From DQG towards DQG+T1+T2, one inequality at a time: thiourea (CH₄N₂S), (10e, 8o)

The model geometry is C2, with these bond lengths in Å: each C–N 1.36; C–S 1.66; N1–H1, N2–H3 1.01; N1–H2, N2–H4 1.01. Angles: N2–C–N1 115°, H1–N1–C 116°, H2–N1–C 122°. Dihedrals: N2–C–N1–H1 174°, H2–N1–C–N2 19°, S–C–N1–H1 −6°. H is the Coulomb Hamiltonian of 10 electrons in the 8 natural orbitals of a ¹A CASSCF/cc-pVDZ solution, with 15 inner orbitals (9 a, 6 b) kept full. This finite model is defined by its integrals in double precision, and its lower bounds say nothing about the continuum.

Orbitals (C2 labels; main atomic weights):
1 (b): π(C–S); S 3p 72%, C 2p 25%
2 (b): π(C–N); N 2p 73%, C 2p 13%
3 (a): nonbonding; N 2p 97%
4 (a): σ(N1–H1, N2–H3); N 2p 47%, H1/H3 1s 34%
5 (b): σ(N1–H1, N2–H3); N 2p 50%, H1/H3 1s 37%
6 (b): π*(C–N, C–S); C 2p 47%, N 2p 20%, non-valence 20%
7 (b): σ*(N1–H1, N2–H3); H1/H3 1s 57%, N 2p 26%
8 (a): σ*(N1–H1, N2–H3); H1/H3 1s 59%, N 2p 22%

The determinant Φ with occupations |22222000⟩ lies at −546.6523 hartree. E is H's lowest singlet eigenvalue, in millihartree (mEh) from there, and −E will be called the correlation energy. Starting from the DQG lower bound, how much does each short violated inequality of type T1 or T2 buy?

Energy bounds are rounded outwards (lower ones down, upper ones up). The gaps and percentages that follow come from the printed numbers.

⟨H⟩ is linear in the one- and two-electron density matrices (the moments), so its minimum under conditions that every state obeys is a lower bound, here certified in interval arithmetic. The minimizing moments are called the optimum. With annihilators a, occupations n = a†a and their total N, ⟨B†B⟩ ≥ 0 for any linear combination B of monomials aa (D), a†a† (Q) or a†a (G). For aaa (T1) or a†aa (T2), the three-electron terms cancel in ⟨B†B + BB†⟩ ≥ 0. The moments are spin-invariant, and obey the sum rules ⟨X(N − 10)⟩ = ⟨XS_z⟩ = 0 for X = 1 or a†a.

Full CI (606 ¹A functions) gives a state Ψ with the leading weights |22222000⟩ 0.970, |22211011⟩ 0.0071, |22022200⟩ 0.0041, |20222200⟩ 0.0022, |22220020⟩ 0.0020, |22112110⟩ 0.0020 and occupations 1.998, 1.992, 1.987, 1.982, 1.981, 0.023, 0.019, 0.018. Ψ proves E ≤ −58.8913 and is numerically exact, so a lower bound's gap to that is its own slack. DQG gives E ≥ −62.54, a gap of 6.2% of the correlation energy, and DQG+T1+T2 gives E ≥ −58.9506 (0.10%, in 6.3 s). Each step below finds a few monomials that expose a violation in the last optimum, imposes the condition on all their combinations (a small block of its matrix), and minimizes again. Progress is given as a share of the way from DQG to DQG+T1+T2. Moments are uncertified, and those of the DQG optimum include the occupations 1.998, 1.989, 1.985, 1.982, 1.980, 0.026, 0.021, 0.020.

Step 1. The optimum violates T2 on orbitals 4, 5 [σ(N1–H1, N2–H3)], 6 [π*(C–N, C–S)] and 7 [σ*(N1–H1, N2–H3)]. Take B₁ = a†₅↓a₇↑a₅↑, B₂ = a†₄↓a₇↑a₄↑ and B₃ = a†₆↓a₇↑a₆↑ (braces are anticommutators).
rounded mean of | Ψ | DQG
{B₁†, B₁} = n₅↑(1−n₅↓)n₇↑ + (1−n₅↑)n₅↓(1−n₇↑) = n₅↓ − n₅↑n₅↓ + n₅↑n₇↑ − n₅↓n₇↑ | 0.0047 | 0.0034
{B₂†, B₂} = n₄↑(1−n₄↓)n₇↑ + (1−n₄↑)n₄↓(1−n₇↑) | 0.0047 | 0.0034
{B₃†, B₃} = n₆↑(1−n₆↓)n₇↑ + (1−n₆↑)n₆↓(1−n₇↑) | 0.0027 | 0.0012
{B₁†, B₂} = [n₇↑ + (1−n₇↑)]a†₄↓a†₅↑a₅↓a₄↑ = a†₄↓a†₅↑a₅↓a₄↑ | −0.0037 | −0.0029
{B₁†, B₃} = [n₇↑ + (1−n₇↑)]a†₅↑a†₆↓a₆↑a₅↓ = a†₅↑a†₆↓a₆↑a₅↓ | 0.0004 | 0.0009
{B₂†, B₃} = [n₇↑ + (1−n₇↑)]a†₄↑a†₆↓a₆↑a₄↓ = a†₄↑a†₆↓a₆↑a₄↓ | 0.0005 | 0.0011
For B = B₁ + B₂ − B₃, the last column gives ⟨B†B + BB†⟩ = 0.0034 + 0.0034 + 0.0012 − 2×0.0029 − 2×0.0009 − 2×0.0011 = −0.0018, against 0.0029 in Ψ. Then E ≥ −62.54, with no visible gain.

Step 2. The optimum violates T1 on orbitals 1 [π(C–S)], 2 [π(C–N)], 3 [nonbonding] and 6 [π*(C–N, C–S)]. Take B₁ = a₃↑a₁↓a₁↑, B₂ = a₃↑a₂↓a₂↑ and B₃ = a₆↓a₆↑a₃↑.
rounded mean of | Ψ | after step 1
{B₁†, B₁} = n₁↑n₁↓n₃↑ + (1−n₁↑)(1−n₁↓)(1−n₃↑) = 1 − n₁↑ − n₁↓ − n₃↑ + n₁↑n₁↓ + n₁↑n₃↑ + n₁↓n₃↑ | 0.9923 | 0.9912
{B₂†, B₂} = n₂↑n₂↓n₃↑ + (1−n₂↑)(1−n₂↓)(1−n₃↑) | 0.9883 | 0.9873
{B₃†, B₃} = n₃↑n₆↑n₆↓ + (1−n₃↑)(1−n₆↑)(1−n₆↓) | 0.0036 | 0.0042
{B₁†, B₂} = [n₃↑ + (1−n₃↑)]a†₁↑a†₁↓a₂↓a₂↑ = a†₁↑a†₁↓a₂↓a₂↑ | 0.0015 | 0.0021
{B₁†, B₃} = [n₃↑ + (1−n₃↑)]a†₁↑a†₁↓a₆↓a₆↑ = a†₁↑a†₁↓a₆↓a₆↑ | −0.0312 | −0.0324
{B₂†, B₃} = [n₃↑ + (1−n₃↑)]a†₂↑a†₂↓a₆↓a₆↑ = a†₂↑a†₂↓a₆↓a₆↑ | −0.0468 | −0.0613
For B = B₁ + 2B₂ + 27B₃, the last column gives ⟨B†B + BB†⟩ = 0.9912 + 4×0.9873 + 729×0.0042 + 4×0.0021 − 54×0.0324 − 108×0.0613 = −0.3594, against 0.8367 in Ψ. Then E ≥ −62.51, up by 0.03, and 0.8% of the way.

Step 3. The optimum violates T2 on orbitals 2 [π(C–N)], 3 [nonbonding] and 6 [π*(C–N, C–S)]. Take B₁ = a†₆↓a₃↑a₂↑ and B₂ = a†₃↓a₆↑a₂↑.
rounded mean of | Ψ | after step 2
{B₁†, B₁} = n₂↑n₃↑(1−n₆↓) + (1−n₂↑)(1−n₃↑)n₆↓ = n₆↓ + n₂↑n₃↑ − n₂↑n₆↓ − n₃↑n₆↓ | 0.9853 | 0.9852
{B₂†, B₂} = n₂↑(1−n₃↓)n₆↑ + (1−n₂↑)n₃↓(1−n₆↑) | 0.0046 | 0.0047
{B₁†, B₂} = −[n₂↑ + (1−n₂↑)]a†₃↑a†₃↓a₆↓a₆↑ = −a†₃↑a†₃↓a₆↓a₆↑ | 0.0645 | 0.0722
In the last column the cross term's size exceeds the Cauchy–Schwarz limit √(0.9852×0.0047) = 0.0680. For B = B₁ − 12B₂, ⟨B†B + BB†⟩ = 0.9852 + 144×0.0047 − 24×0.0722 = −0.0708, against 0.0997 in Ψ. Then E ≥ −62.47, up by 0.04, and 2.0% of the way.

Step 4. The optimum violates T1 on orbitals 5 [σ(N1–H1, N2–H3)] and 7, 8 [σ*(N1–H1, N2–H3)]. Take B₁ = a₈↓a₈↑a₅↑ and B₂ = a₇↓a₇↑a₅↑.
rounded mean of | Ψ | after step 3
{B₁†, B₁} = n₅↑n₈↑n₈↓ + (1−n₅↑)(1−n₈↑)(1−n₈↓) = 1 − n₅↑ − n₈↑ − n₈↓ + n₅↑n₈↑ + n₅↑n₈↓ + n₈↑n₈↓ | 0.00466 | 0.00408
{B₂†, B₂} = n₅↑n₇↑n₇↓ + (1−n₅↑)(1−n₇↑)(1−n₇↓) | 0.00476 | 0.00399
{B₁†, B₂} = [n₅↑ + (1−n₅↑)]a†₈↑a†₈↓a₇↓a₇↑ = a†₈↑a†₈↓a₇↓a₇↑ | 0.00371 | 0.00438
In the last column the cross term's size exceeds the Cauchy–Schwarz limit √(0.00408×0.00399) = 0.00403. For B = B₁ − B₂, ⟨B†B + BB†⟩ = 0.00408 + 0.00399 − 2×0.00438 = −0.00069, against 0.00200 in Ψ. Then E ≥ −62.47, with no visible gain.

Step 5. The optimum violates T1 on orbitals 2 [π(C–N)], 3 [nonbonding], 4, 5 [σ(N1–H1, N2–H3)] and 7, 8 [σ*(N1–H1, N2–H3)]. Take B₁ = a₇↑a₄↑a₃↑, B₂ = a₈↑a₄↑a₂↑, B₃ = a₇↑a₅↑a₂↑ and B₄ = a₈↑a₅↑a₃↑.
rounded mean of | Ψ | after step 4
{B₁†, B₁} = n₃↑n₄↑n₇↑ + (1−n₃↑)(1−n₄↑)(1−n₇↑) = 1 − n₃↑ − n₄↑ − n₇↑ + n₃↑n₄↑ + n₃↑n₇↑ + n₄↑n₇↑ | 0.0048 | 0.0046
{B₂†, B₂} = n₂↑n₄↑n₈↑ + (1−n₂↑)(1−n₄↑)(1−n₈↑) | 0.0048 | 0.0046
{B₃†, B₃} = n₂↑n₅↑n₇↑ + (1−n₂↑)(1−n₅↑)(1−n₇↑) | 0.0046 | 0.0041
{B₄†, B₄} = n₃↑n₅↑n₈↑ + (1−n₃↑)(1−n₅↑)(1−n₈↑) | 0.0044 | 0.0041
{B₁†, B₂} = [n₄↑ + (1−n₄↑)]a†₃↑a†₇↑a₈↑a₂↑ = a†₃↑a†₇↑a₈↑a₂↑ | 0.0004 | 0.0005
{B₁†, B₃} = [n₇↑ + (1−n₇↑)]a†₃↑a†₄↑a₅↑a₂↑ = a†₃↑a†₄↑a₅↑a₂↑ | 0.0003 | −0.0001
{B₁†, B₄} = [n₃↑ + (1−n₃↑)]a†₄↑a†₇↑a₈↑a₅↑ = a†₄↑a†₇↑a₈↑a₅↑ | 0.0045 | 0.0041
{B₂†, B₃} = [n₂↑ + (1−n₂↑)]a†₄↑a†₈↑a₇↑a₅↑ = a†₄↑a†₈↑a₇↑a₅↑ | 0.0045 | 0.0040
{B₂†, B₄} = [n₈↑ + (1−n₈↑)]a†₂↑a†₄↑a₅↑a₃↑ = a†₂↑a†₄↑a₅↑a₃↑ | 0.0002 | −0.0007
{B₃†, B₄} = [n₅↑ + (1−n₅↑)]a†₂↑a†₇↑a₈↑a₃↑ = a†₂↑a†₇↑a₈↑a₃↑ | 0.0004 | 0.0011
For B = B₁ − B₂ + B₃ − B₄, the last column gives ⟨B†B + BB†⟩ = 0.0046 + 0.0046 + 0.0041 + 0.0041 − 2×0.0005 − 2×0.0001 − 2×0.0041 − 2×0.0040 − 2×0.0007 − 2×0.0011 = −0.0036, against 0.0000 in Ψ. Then E ≥ −61.84, up by 0.63, and 20% of the way.

Step 6. The optimum violates T2 on orbitals 4, 5 [σ(N1–H1, N2–H3)] and 7 [σ*(N1–H1, N2–H3)]. Take B₁ = a†₅↓a₇↑a₄↑ and B₂ = a†₄↓a₇↑a₅↑.
rounded mean of | Ψ | after step 5
{B₁†, B₁} = n₄↑(1−n₅↓)n₇↑ + (1−n₄↑)n₅↓(1−n₇↑) = n₅↓ − n₄↑n₅↓ + n₄↑n₇↑ − n₅↓n₇↑ | 0.0047 | 0.0034
{B₂†, B₂} = (1−n₄↓)n₅↑n₇↑ + n₄↓(1−n₅↑)(1−n₇↑) | 0.0047 | 0.0031
{B₁†, B₂} = −[n₇↑ + (1−n₇↑)]a†₄↑a†₄↓a₅↓a₅↑ = −a†₄↑a†₄↓a₅↓a₅↑ | −0.0037 | −0.0040
In the last column the cross term's size exceeds the Cauchy–Schwarz limit √(0.0034×0.0031) = 0.0032. For B = B₁ + B₂, ⟨B†B + BB†⟩ = 0.0034 + 0.0031 − 2×0.0040 = −0.0015, against 0.0020 in Ψ. Then E ≥ −61.83, up by 0.01, and 20% of the way.

Step 7. The optimum violates T1 on orbitals 5 [σ(N1–H1, N2–H3)] and 7, 8 [σ*(N1–H1, N2–H3)]. For B = a₈↑a₇↑a₅↑, {B†, B} = n₅↑n₇↑n₈↑ + (1−n₅↑)(1−n₇↑)(1−n₈↑) = 1 − n₅↑ − n₇↑ − n₈↑ + n₅↑n₇↑ + n₅↑n₈↑ + n₇↑n₈↑ has the mean 0.0002 in Ψ, but −0.0004 in that optimum. Then E ≥ −61.83, with no visible gain.

Step 8. The optimum violates T1 on orbitals 2 [π(C–N)], 3 [nonbonding], 6 [π*(C–N, C–S)] and 7, 8 [σ*(N1–H1, N2–H3)]. Take B₁ = a₇↓a₆↑a₂↑, B₂ = a₇↑a₆↑a₂↓ and B₃ = a₈↓a₆↑a₃↑.
rounded mean of | Ψ | after step 7
{B₁†, B₁} = n₂↑n₆↑n₇↓ + (1−n₂↑)(1−n₆↑)(1−n₇↓) = 1 − n₂↑ − n₆↑ − n₇↓ + n₂↑n₆↑ + n₂↑n₇↓ + n₆↑n₇↓ | 0.00113 | 0.00208
{B₂†, B₂} = n₂↓n₆↑n₇↑ + (1−n₂↓)(1−n₆↑)(1−n₇↑) | 0.00146 | 0.00201
{B₃†, B₃} = n₃↑n₆↑n₈↓ + (1−n₃↑)(1−n₆↑)(1−n₈↓) | 0.00098 | 0.00109
{B₁†, B₂} = [n₆↑ + (1−n₆↑)]a†₂↑a†₇↓a₇↑a₂↓ = a†₂↑a†₇↓a₇↑a₂↓ | 0.00016 | 0.00060
{B₁†, B₃} = [n₆↑ + (1−n₆↑)]a†₂↑a†₇↓a₈↓a₃↑ = a†₂↑a†₇↓a₈↓a₃↑ | 0.00059 | 0.00153
{B₂†, B₃} = [n₆↑ + (1−n₆↑)]a†₂↓a†₇↑a₈↓a₃↑ = a†₂↓a†₇↑a₈↓a₃↑ | −0.00023 | −0.00093
For B = B₁ − B₂ − B₃, the last column gives ⟨B†B + BB†⟩ = 0.00208 + 0.00201 + 0.00109 − 2×0.00060 − 2×0.00153 − 2×0.00093 = −0.00094, against 0.00161 in Ψ. Then E ≥ −61.82, up by 0.01, and 20% of the way.

Some later steps, taken in the same way:
step | type | the block's lowest eigenvalue | E ≥ | of the way | gap over −E
10 | T1 | −0.00052 | −61.81 | 20% | 5.0%
15 | T2 | −0.00022 | −61.79 | 21% | 4.9%
20 | T2 | −0.00036 | −61.64 | 25% | 4.7%
30 | T2 | −0.00024 | −61.56 | 27% | 4.5%
40 | T2 | −0.00016 | −61.52 | 28% | 4.5%

At step 10, withdrawing the block of step 1, 2, 3, 4, 5, 6, 7 or 8 would cost 0.02, 0.05, 0.01, under 0.01, 0.66, under 0.01, 0.01 or 0.01 mEh. After step 40, the whole matrices still have an eigenvalue of −0.0019 in T1 and −0.0035 in T2.